Boundary terms in a cluster bound for the extended Hubbard model on the chain at n = 5/8

Spin-½ electrons move on an infinite one-dimensional lattice. The bonds are j–(j+1). Each site has two bonds.

  H = Σ_bonds [−t T_ij + V n_i n_j] + Σ_sites U d_i,

with T_ij = Σ_σ (c†_iσ c_jσ + h.c.), n_i = n_i↑ + n_i↓ and d_i = n_i↑ n_i↓. Here t = 1, V = 2 and U = 3. There are n = 5/8 electrons per site, and e is the ground-state energy per site.

Take 5 consecutive sites, numbered 1 to 5. Which equalities between the means of equivalent operators raise its lower bound on e most, starting from equal weights?

Bounds are rounded outwards (lower ones down, upper ones up). Gaps and percentages come from the printed numbers.

Averaging a ground state over the lattice's symmetries keeps its energy and gives equivalent terms equal means. So if a cluster operator h has the same total coefficient, for each type of term, as one cell of H − μ Σ n_i, then e − 0.625μ = ⟨h⟩, which is at least the lowest level λ of h over all sectors of particle number and Sᶻ. Each bound has its own best μ, and a cluster's means refer to a mixture of the lowest states of h with the right density. The cluster has the bonds 12 23 34 45. Equal weights give
  h = −0.25(T_12 + T_23 + T_34 + T_45) + 0.6(d_1 + d_2 + d_3 + d_4 + d_5) + 0.5(n_1 n_2 + n_2 n_3 + n_3 n_4 + n_4 n_5) − μ[0.2(n_1 + n_2 + n_3 + n_4 + n_5)],
and e ≥ −0.5157 at μ ≈ 1.80. The largest sector has 100 states. Some of the means that should agree are (uncertified)
  d_1 0.043, d_2 0.081, d_3 0.037;
  T_12 1.153, T_23 0.873;
  n_1 n_2 0.171, n_2 n_3 0.154;
  n_1 0.728, n_2 0.544, n_3 0.581.

Upper bounds come from trial states. Uncorrelated sites, filled at random so as to minimize just the on-site terms, have energy 0.78125. A Hartree–Fock state in a tripled cell (local spins up to 0.10, hardly any net spin) gives e ≤ −0.2724. Matrix-product states of bond dimension 16, 40 and 100 give e ≤ −0.3550, −0.3595 and −0.3603. A gap is the distance from a lower bound to −0.3603, relative to the energy 0.78125 + 0.3603 ≈ 1.1416 gained over the uncorrelated sites.

If operators F and G are equivalent in the lattice, a multiple of F − G may be added to h, and the best one forces ⟨F⟩ = ⟨G⟩. Below, operators are averaged over the permutations generated by (1 5)(2 4). We write X_ij = Σ_σ (c†_iσ c_jσ + h.c.) n_i,−σ, Y_ij = Σ_σ (c†_iσ c_jσ + h.c.)(n_i,−σ − n_j,−σ)² and R_kij = c†_k↑ c†_k↓ (c_i↓ c_j↑ + c_j↓ c_i↑) + h.c. For the five types of operator whose means disagree most, among simple ones on up to three orbitals, imposing just the most violated relation gives
  T_12 − T_23, with mean 0.280: e ≥ −0.4966;
  R_213 − R_324, with mean 0.238: e ≥ −0.4931;
  T_13 − T_24, with mean 0.235: e ≥ −0.5072;
  n_1 − n_2, with mean 0.184: e ≥ −0.5081;
  Y_13 − Y_24, with mean 0.183: e ≥ −0.5071.
Each step below makes such trials and keeps the best, reoptimizing all coefficients.
step | F | G | ⟨F⟩, ⟨G⟩ before | both after | lower bound | its rise as a share of the starting gap
1 | R_213 | R_324 | 0.399, 0.161 | 0.310 | −0.4931 | 15%
2 | Y_13 | Y_24 | 0.426, 0.215 | 0.333 | −0.4833 | 6.3%
3 | X_21 | X_12 | 0.312, 0.192 | 0.273 | −0.4718 | 7.4%
4 | n_1 | n_3 | 0.710, 0.540 | 0.676 | −0.4600 | 7.6%
5 | Y_23 | Y_12 | 0.539, 0.413 | 0.505 | −0.4476 | 8.0%
6 | T_13 | T_24 | 0.661, 0.558 | 0.607 | −0.4393 | 5.3%
7 | X_14 | X_25 | 0.106, 0.061 | 0.067 | −0.4364 | 1.9%
8 | n_3 T_14 | n_2 T_14 | 0.029, −0.019 | −0.015 | −0.4334 | 1.9%
9 | d_3 | d_1 | 0.083, 0.059 | 0.066 | −0.4320 | 0.9%

Steps 1, 2, 3, 5, 6, 7 and 8 bring in operators that h did not contain. Rounded to three decimals, the final certificate, at μ = 1.621, adds to h
  0.138(R_213 − R_324) + 0.016(Y_13 − Y_24) + 0.248(X_21 − X_12) + 0.42(n_1 − n_3) + 0.194(Y_23 − Y_12) + 0.194(T_13 − T_24) + 0.116(X_14 − X_25) + 0.061(n_3 T_14 − n_2 T_14) + 0.238(d_3 − d_1).
With 0, 1, 2, … electrons the lowest levels are about 0.00, −1.00, −1.446, −1.445, −1.445, −1.441, −1.05, 0.75, 2.73, 5.23, 7.76. The proved minimum gives e ≥ −1.4457 + 1.621 × 0.625 ≥ −0.4326. A separate certificate, not shown, has less rounded coefficients, and its own minimum over all particle numbers gives −0.4320.

Optimizing the weights of H's terms imposes 6 relations and gives −0.4355. Whole families, with S_i the spin at i, P_ij = c†_i↑ c†_i↓ c_j↓ c_j↑ + h.c. and S_ij = ½ c†_i σ c_j + h.c. (σ being the Pauli matrices), add to that:
family | more relations | lower bound | share of that gap closed
+ S_k·S_ij | 6 | −0.4291 | 8.5%
+ X_ij | 6 | −0.4300 | 7.3%
+ n_k S_i·S_j | 6 | −0.4308 | 6.3%
+ n_k T_ij | 6 | −0.4312 | 5.7%
+ n_i d_j | 6 | −0.4326 | 3.9%
+ Y_ij | 2 | −0.4331 | 3.2%
+ S_i·S_j | 2 | −0.4331 | 3.2%
+ R_kij | 6 | −0.4331 | 3.2%
+ d_k T_ij | 6 | −0.4336 | 2.5%
+ d_k S_i·S_j | 6 | −0.4338 | 2.3%
+ n_k n_i n_j | 2 | −0.4347 | 1.1%
+ n_i n_j | 1 | −0.4348 | 0.9%
+ P_ij | 2 | −0.4350 | 0.7%
+ d_i d_j | 2 | −0.4352 | 0.4%
+ T_ij | 1 | −0.4352 | 0.4%
+ the families on up to two orbitals together | 22 | −0.4259 | 13%
+ the families on up to three orbitals together | 60 | −0.4227 | 17%
The first eight families' largest mismatches at the optimized weights are S_1·S_23 −0.175 against S_3·S_12 −0.198; X_31 0.230 against X_13 0.190; n_2 S_3·S_5 −0.032 against n_1 S_2·S_4 −0.050; n_1 T_24 0.350 against n_2 T_35 0.304; n_3 d_1 0.041 against n_1 d_3 0.035; Y_23 0.535 against Y_12 0.503; S_1·S_2 −0.101 against S_2·S_3 −0.114; R_312 0.139 against R_234 0.124.
The last row took 2 s from a warm start, and the nine chosen relations reach 90% of its gain over their starting point.

The gap 0.0624 of the best bound splits among the terms of H by the difference of their uncertified means:
term | coefficient per site | mean in the bound | in the best trial state | part of the gap
d_i | 3 | 0.069 | 0.071 | 0.006
T_ij | −1 | 1.045 | 0.991 | 0.054
n_i n_j | 2 | 0.208 | 0.209 | 0.002

Result: −0.4227 ≤ e ≤ −0.3603, a gap of 5.5%. The lower bound comes from adding the families on up to three orbitals together, by a separate certificate that is not shown. The best mean-field energy found, −0.2724, is too high by 0.0879 to 0.1503.